Contact forces on a line: energy bounds for AABB and AAABB with masses 3 : 1

Particles on a continuous line, at zero total momentum, have H = Σpᵢ²/2mᵢ − Σgᵢⱼ δ(xᵢ − xⱼ), with ħ = 1, masses m_A = 3 and m_B = 1, and couplings g_AA = 1, g_AB = 2 and g_BB = 2. Like particles are bosons. Bound the bottom E of the spectrum of AABB and AAABB, and test its stability.

Bounds given as decimals are rounded outwards (lower ones down, upper ones up), and decimal values of ε down. Percentages come from the printed numbers.

Pairs. If the kinetic energy is shared out as Σaᵢⱼpᵢⱼ², with pᵢⱼ conjugate to xᵢ − xⱼ, each attractive pair contributes at least −g²/4a. With μ the reduced mass, the naive a = 1/[2μ(N − 1)], for N particles, drops the pairs' overall motion, and Hall and Post's a = (mᵢ + mⱼ)/(2μΣm) does not. Their optimized version also mixes spectators' momenta into each pᵢⱼ (particles are numbered alphabetically). Percentages are gaps to the best upper bound, relative to its size.
For AABB, the attractive pairs AA, AB and BB get a = (1/9, 2/9, 1/3) and E ≥ −9/4 + 4 × (−9/2) − 3 = −93/4 (78%), or a = (1/4, 1/3, 1/4) and E ≥ −1 + 4 × (−3) − 4 = −17 (30%). With p₁₂ = (p₁ − p₂)/2, p₁₃ = (p₁ − p₃)/2 + (3/22)p₂ + (7/44)p₄ and p₃₄ = (p₃ − p₄)/2, the shares can be a = (0.1487, 0.3490, 0.3935), rounded down, and E ≥ −15.69 (20%).
For AAABB, the attractive pairs AA, AB and BB get a = (1/12, 1/6, 1/4) and E ≥ 3 × (−3) + 6 × (−6) − 4 = −49 (97%), or a = (2/11, 8/33, 2/11) and E ≥ 3 × (−11/8) + 6 × (−33/8) − 11/2 = −275/8 (38%). With p₁₂ = (p₁ − p₂)/2, p₁₄ = (p₁ − p₄)/2 + (1/8)(p₂ + p₃) + (1/7)p₅ and p₄₅ = (p₄ − p₅)/2, the shares can be a = (0.11824, 0.27726, 0.31250), rounded down, and E ≥ −31.19 (25%).

Orderings. Cut space into the orderings of the particles, and split each contact's g into shares y and y′ for the two orderings that meet there. In one ordering, give the particles numbers u that step up by y from left to right. Completing the squares |∂ᵢΨ + 2mᵢuᵢΨ|², with Σmu shifted to 0, absorbs those shares and leaves the energy ε = −2[Σmu² − (Σmu)²/Σm], so E ≥ min ε. One choice is y = g/2. Another is Barta's, 2mᵢuᵢ = −∂ᵢ ln ψ for ψ = exp(−Σκᵢⱼ|xᵢ − xⱼ|) with κ = μg, and then ε is ψ's local energy. Mirror images are counted together.
For AABB, κ = 3/2 (AA), 3/2 (AB) and 1 (BB).
ordering | ε for y = g/2 | 2mu from ψ | its ε
AABB | −175/16 | −9/2, −3/2, 2, 4 | −55/4
ABAB | −19 | −9/2, −1, 3/2, 4 | −49/4
ABBA | −28 | −9/2, −1, 1, 9/2 | −31/4
BAAB | −7 | −4, −3/2, 3/2, 4 | −67/4
Halving is limited by ABBA, where u = (0, 1, 2, 3) and E ≥ −2[32 − 12²/8] = −28 (114%). Barta's choice is limited by BAAB, and gives E ≥ −67/4 (28%).
For AAABB, κ = 3/2 (AA), 3/2 (AB) and 1 (BB).
ordering | ε for y = g/2 | 2mu from ψ | its ε
AAABB | −188/11 | −6, −3, 0, 7/2, 11/2 | −115/4
AABAB | −356/11 | −6, −3, 1/2, 3, 11/2 | −97/4
AABBA | −500/11 | −6, −3, 1/2, 5/2, 6 | −67/4
ABAAB | −320/11 | −6, −5/2, 0, 3, 11/2 | −103/4
ABABA | −52 | −6, −5/2, 0, 5/2, 6 | −73/4
BAAAB | −12 | −11/2, −3, 0, 3, 11/2 | −133/4
Halving is limited by ABABA, where u = (0, 1, 2, 3, 4) and E ≥ −2[70 − 22²/11] = −52 (109%). Barta's choice is limited by BAAAB, and gives E ≥ −133/4 (34%).

Best shares. Maximizing min ε, with y + y′ ≥ g at each contact, is a convex problem, whose solution is rounded here. The last column compares its multipliers with the orderings' probabilities in the best one-term trial state, each rounded so that they add up to 1. For AABB:
ordering | y | ε | probability
AABB | 0.5, 1.201, 1 | −13.17 | 0.337 / 0.325
ABAB | 0.488, 0.799, 1.493 | −13.17 | 0.320 / 0.331
ABBA | 0.507, 1, 0.507 | −13.17 | 0.100 / 0.126
BAAB | 1.512, 0.5, 1.512 | −13.17 | 0.243 / 0.218
So E ≥ −13.17, and with six decimals in y, E ≥ −13.168 (0.72%, 0.06 s).
For AAABB:
ordering | y | ε | probability
AAABB | 0.5, 0.5, 1.542, 1 | −25.15 | 0.227 / 0.210
AABAB | 0.5, 0.84, 0.458, 1.823 | −25.16 | 0.201 / 0.201
AABBA | 0.5, 0.866, 1, 0.177 | −25.16 | 0.124 / 0.153
ABAAB | 0.147, 1.16, 0.5, 1.843 | −25.15 | 0.216 / 0.214
ABABA | 0.157, 1.134, 1.134, 0.157 | −25.15 | 0.068 / 0.081
BAAAB | 1.853, 0.5, 0.5, 1.853 | −25.15 | 0.164 / 0.141
So E ≥ −25.16, and with six decimals in y, E ≥ −25.15 (1.0%, 0.03 s).

Upper bounds. The state exp(−Σ c × gap between neighbours) is continuous if each rate c depends only on the two groups that the gap separates, and an ordering then has weight Π1/c, as does its mirror image.
For AABB, ψ has c = 9/2 (A|ABB), 4 (B|AAB), 6 (AA|BB) and 11/2 (AB|AB), and the weighted mean of its ε gives E ≤ −12.90. Rates (5, 3.8, 5.9, 5.8) give −13.027, and a sum of six such terms gives −13.074 (1.8 s).
For AAABB, ψ has c = 6 (A|AABB), 11/2 (B|AAAB), 9 (AA|ABB), 17/2 (AB|AAB) and 9 (BB|AAA), and the weighted mean of its ε gives E ≤ −24.50. Rates (6.7, 5.1, 9.5, 8.9, 8.5) give −24.84, and a sum of six such terms gives −24.90 (2.5 s).

Result. The same method bounds the fragments, whose energies are the break-up thresholds. For AABB, −13.168 ≤ E ≤ −13.074. The thresholds obey E(ABB) ≥ −5.340, E(AAB) ≥ −5.121, E(AB) + E(AB) ≥ −3.000 and E(BB) + E(AA) ≥ −1.750, so AABB is stable by at least 7.7. For AAABB, −25.15 ≤ E ≤ −24.90. The thresholds obey E(AABB) ≥ −13.17, E(AAAB) ≥ −11.56, E(AAB) + E(AB) ≥ −6.63 and E(ABB) + E(AA) ≥ −6.09, and the rest are no lower than the last, so AAABB is stable by at least 11.